Temple's inequality for the Bose–Hubbard model on an open chain of three sites

The bonds ⟨ij⟩ are 1–2, 2–3. N bosons have H = −Σ t(bᵢ†bⱼ + bⱼ†bᵢ) + Σ U nᵢ(nᵢ − 1)/2. Enclose the lowest eigenvalue E₀ for
  (a) N = 2; t = 1; U = 12
  (b) N = 2; t = 1; U = 3
  (c) N = 2; t = 2; U = −1 on site 2 and 2 elsewhere

Bounds on energies and overlaps are rounded outwards (lower ones down, upper ones up). Percentages come from the rounded numbers as printed.

(a) Use the symmetric wavefunction ψ of the N positions, labelled by the sites' occupations. A hop from a site with n bosons then carries a factor n. No off-diagonal element is positive, so by Perron–Frobenius some ground state is nonnegative and has every symmetry. Up to the site permutation (1 3), the amplitudes (with their weights) are ψ₁ on 200 (2), ψ₂ on 110 (4), ψ₃ on 101 (2), ψ₄ on 020 (1). The weight w counts the configurations that share an amplitude, times N!/Π nᵢ!. H is symmetric for the squared norm Σ wψ², and ⟨H⟩ = Σ wψ(Hψ)/Σ wψ². On the amplitudes, H acts as
  (Hψ)₁ = 12ψ₁ − 2ψ₂
  (Hψ)₂ = −ψ₁ − ψ₃ − ψ₄
  (Hψ)₃ = −2ψ₂
  (Hψ)₄ = −4ψ₂ + 12ψ₄

Delete row and column 2. What is left maps (1, 1, 1) to (12, 0, 12), so none of its levels is below the smallest entry-by-entry ratio of the second vector to the first (Barta). By interlacing, the second level of these equations is at least β = 0. Then ⟨(H − E₀)(H − β)⟩ ≥ 0 gives E₀ ≥ ⟨H⟩ − σ²/(β − ⟨H⟩), for a state of variance σ² with ⟨H⟩ < β (Temple), while E₀ ≤ ⟨H⟩.

ψ = (0, 3, 4, 1) has Hψ = (−6, −5, −6, 0), and
  ⟨ψ|ψ⟩ = 36 + 32 + 1 = 69
  ⟨ψ|Hψ⟩ = −60 − 48 = −108
  ⟨Hψ|Hψ⟩ = 72 + 100 + 72 = 244
So ⟨H⟩ = −108/69 = −36/23 ≤ −1.5652 and σ² = 244/69 − (108/69)² ≈ 1.0863. In terms of the three sums, Temple's bound is (β⟨ψ|Hψ⟩ − ⟨Hψ|Hψ⟩)/(β⟨ψ|ψ⟩ − ⟨ψ|Hψ⟩), so E₀ ≥ [−244]/[108] = −61/27 ≥ −2.2593.

ψ = (2, 13, 16, 4) has Hψ = (−2, −22, −26, −4), and
  ⟨ψ|ψ⟩ = 8 + 676 + 512 + 16 = 1212
  ⟨ψ|Hψ⟩ = −8 − 1144 − 832 − 16 = −2000
  ⟨Hψ|Hψ⟩ = 8 + 1936 + 1352 + 16 = 3312
So ⟨H⟩ = −2000/1212 = −500/303 ≤ −1.6501 and σ² = 3312/1212 − (2000/1212)² ≈ 0.0096. Then E₀ ≥ [−3312]/[2000] = −1.656. This state's squared overlap with the ground state is at least (β − ⟨H⟩)/(β − E₀) (Eckart), and so by the lower bound at least 0.996.

Hence −1.656 ≤ E₀ ≤ −1.6501, a gap of 0.36% of the trial energy's depth below the best unsymmetrized configuration (at 0). Numerically (uncertified) E₀ ≈ −1.65095, so the lower bound has 86% of the slack.

(b) Now
  (Hψ)₁ = 3ψ₁ − 2ψ₂
  (Hψ)₂ = −ψ₁ − ψ₃ − ψ₄
  (Hψ)₃ = −2ψ₂
  (Hψ)₄ = −4ψ₂ + 3ψ₄

Delete row and column 2. What is left maps (1, 1, 1) to (3, 0, 3), so β = 0.

ψ = (1, 3, 3, 2) has Hψ = (−3, −6, −6, −6), and
  ⟨ψ|ψ⟩ = 2 + 36 + 18 + 4 = 60
  ⟨ψ|Hψ⟩ = −6 − 72 − 36 − 12 = −126
  ⟨Hψ|Hψ⟩ = 18 + 144 + 72 + 36 = 270
So ⟨H⟩ = −126/60 = −21/10 = −2.1 and σ² = 270/60 − (126/60)² = 0.09. Then E₀ ≥ [−270]/[126] = −15/7 ≥ −2.1429.

ψ = (6, 15, 14, 12) has Hψ = (−12, −32, −30, −24), and
  ⟨ψ|ψ⟩ = 72 + 900 + 392 + 144 = 1508
  ⟨ψ|Hψ⟩ = −144 − 1920 − 840 − 288 = −3192
  ⟨Hψ|Hψ⟩ = 288 + 4096 + 1800 + 576 = 6760
So ⟨H⟩ = −3192/1508 = −798/377 ≤ −2.1167 and σ² = 6760/1508 − (3192/1508)² ≈ 0.0023. Then E₀ ≥ [−6760]/[3192] = −845/399 ≥ −2.1178. This state's squared overlap with the ground state is at least 0.999.

Hence −2.1178 ≤ E₀ ≤ −2.1167, a gap of 0.052% of the trial energy's depth below the best unsymmetrized configuration (at 0). Numerically E₀ ≈ −2.11718, so the lower bound has 56% of the slack.

(c) Now
  (Hψ)₁ = 2ψ₁ − 4ψ₂
  (Hψ)₂ = −2ψ₁ − 2ψ₃ − 2ψ₄
  (Hψ)₃ = −4ψ₂
  (Hψ)₄ = −8ψ₂ − ψ₄

Delete row and column 2. What is left maps (1, 1, 1) to (2, 0, −1), so β = −1.

ψ = (1, 2, 1, 3) has Hψ = (−6, −10, −8, −19), and
  ⟨ψ|ψ⟩ = 2 + 16 + 2 + 9 = 29
  ⟨ψ|Hψ⟩ = −12 − 80 − 16 − 57 = −165
  ⟨Hψ|Hψ⟩ = 72 + 400 + 128 + 361 = 961
So ⟨H⟩ = −165/29 ≤ −5.6896 and σ² = 961/29 − (165/29)² ≈ 0.7658. Then E₀ ≥ [165 − 961]/[−29 + 165] = −199/34 ≥ −5.8530.

ψ = (3, 6, 4, 10) has Hψ = (−18, −34, −24, −58), and
  ⟨ψ|ψ⟩ = 18 + 144 + 32 + 100 = 294
  ⟨ψ|Hψ⟩ = −108 − 816 − 192 − 580 = −1696
  ⟨Hψ|Hψ⟩ = 648 + 4624 + 1152 + 3364 = 9788
So ⟨H⟩ = −1696/294 = −848/147 ≤ −5.7687 and σ² = 9788/294 − (1696/294)² ≈ 0.0145. Then E₀ ≥ [1696 − 9788]/[−294 + 1696] = −4046/701 ≥ −5.7718. This state's squared overlap with the ground state is at least 0.999.

Hence −5.7718 ≤ E₀ ≤ −5.7687, a gap of 0.065% of the trial energy's depth below the best unsymmetrized configuration (at −1). Numerically E₀ ≈ −5.77018, so the lower bound has 52% of the slack.